Zero-point energy of HZnI with the exact kinetic energy

In HZnI, let ρ₁ and ρ₂ be the vectors from the central Zn to H and I, in units of 1.526 and 2.445 Å, and θ the angle between them. Put uᵢ = 1/|ρᵢ|, zᵢ = 1 − uᵢ and d = cos θ + 1. With the commonest isotopes and the centre of mass removed, in cm⁻¹,

H = −7.183∇₁² − 0.02222∇₂² − (0.3365∇₁ + 0.21∇₂)² + V₁ + V₂ + (7.183u₁² + 0.02222u₂²)(1580d + 470d²) + W,
V₁ = 129000z₁² − 14000z₁³ + 10000z₁⁶,
V₂ = 245000z₂² − 332000z₂³ + 10000000z₂⁶,
W = −2100z₁z₂.

The potential was fitted to B3LYP/def2-TZVPP gradients near equilibrium, except for the sixth powers, which were added to keep each Vᵢ above most of its quadratic term. The rounded numbers define H. Bound the lowest of its levels E₀ ≤ E₁ ≤ … with zero angular momentum. All claims are about this model, not about experiment.

Bounds, including any figure marked "at least", are rounded outwards (lower ones down, upper ones up), and the coefficients of inequalities in the safe direction. Gaps and percentages come from the printed bounds.

Three steps lead to a solvable operator below H. The term with the sum of gradients is the central Zn atom's kinetic energy, which is nonnegative and is dropped. By Sturm's theorem V₁ ≥ 121000z₁² and V₂ ≥ 194000z₂². And completing squares, −2100z₁z₂ ≥ −220z₁² − 5020z₂².

At zero angular momentum ψ depends only on the lengths ρᵢ and on c = cos θ, and on ρ₁ρ₂ψ each −∇ᵢ² acts as −∂²/∂ρᵢ² + uᵢ²L², with L² = −∂_c(1 − c²)∂_c. What is left therefore separates, since both bonds see the same angular operator L² + 1580d + 470d². Its lowest levels λ are at least 56 and 169.15, as found in Legendre polynomials with the potential among high degrees replaced by its minimum.

Each bond is then a Kratzer problem k(−∂²/∂ρ² + λu²) + Dz², with levels D(1 − g/n²) for g = D/k and n = v + ½ + √(g + λ + ¼), v = 0, 1, …. For Zn–H, k = 7.183 and D = 121000 − 220 = 120780, so g ≈ 16814.7 and the lowest has n − √g ≈ 0.716713 and an energy of at least 1324.14. For Zn–I, k = 0.02222 and D = 194000 − 5020 = 188980, so g ≈ 8504950 and the lowest has n − √g ≈ 0.509644 and an energy of at least 66.03. Adding the two bonds' energies at the same λ, for quanta (v₁, v₂, angular), gives E₀ ≥ 1390.17 from (0, 0, 0), E₁ ≥ 1519.64 from (0, 1, 0), E₂ ≥ 1648.97 from (0, 2, 0) and E₃ ≥ 1778.17 from (0, 3, 0) (300 ms).

That bound on E₀ is 108.1 under the best upper bound below, or 7.2% of E₀. In the best trial state below (uncertified), the central atom's kinetic energy accounts for 56.9 of it, the lowered stretching curves for 42.4 and the cross terms for 2.2; the other 6.6 is gained by relaxing the state.

Temple's inequality needs a bound on E₁ above E₀ ≈ 1498.3, and 1519.64 leaves a margin of only 21. Call the separable operator H₀. The levels of H₀ + t(H − H₀) rise with t, so a lower bound at one t holds at all larger t, and for H. If at some t a level's Ritz value is under the known bound on the next, Lehmann's method bounds that level and all lower ones from below. Starting from the separable state (0, 2, 0), with 520 functions (25 s):

t | known | Ritz value of the level beneath, at this t | new bounds
0.48 | E₂ ≥ 1648.97 | 1636.9 | E₁ ≥ 1636.8

Now take ρ₁^133.5 exp(−133ρ₁) ρ₂^1923 exp(−1922ρ₂) (1 − cos θ)^56 times a polynomial in ρ₁, ρ₂ and cos θ. All integrals are rational multiples of its norm (3.4 s). The Ritz energy ε is an upper bound, and with E₁ ≥ 1636.8 and the variance σ², Temple's lower bound is ε − σ²/(1636.8 − ε), provided that the denominator is positive.

degree | functions | ε | σ² | Temple's bound | gap/E₀
0 | 1 | 1499.0 | 1330 | 1489.3 | 0.65%
2 | 10 | 1498.31 | 64.21 | 1497.83 | 0.032%
4 | 35 | 1498.2799 | 0.4621 | 1498.2764 | 0.00023%
6 | 84 | 1498.27974 | 0.001048 | 1498.27972 | 1.3×10⁻⁶%

So 1498.27972 ≤ E₀ ≤ 1498.27974 for HZnI. The harmonic frequencies of this H are 1940.7, 413.3, 413.3 and 253.6, and half their sum, 1510.45, is too high by at least 12. The best state has ⟨z₁⟩ = 0.0112, ⟨z₂⟩ = 0.00111 and ⟨d⟩ = 0.018, uncertified.

Gaps and ratios use the printed bounds unless stated. Intermediate decimals and uncertified values are each rounded from full precision, but the half sum and the gain from relaxing use the printed ones. The final lower bound is the row of degree 6.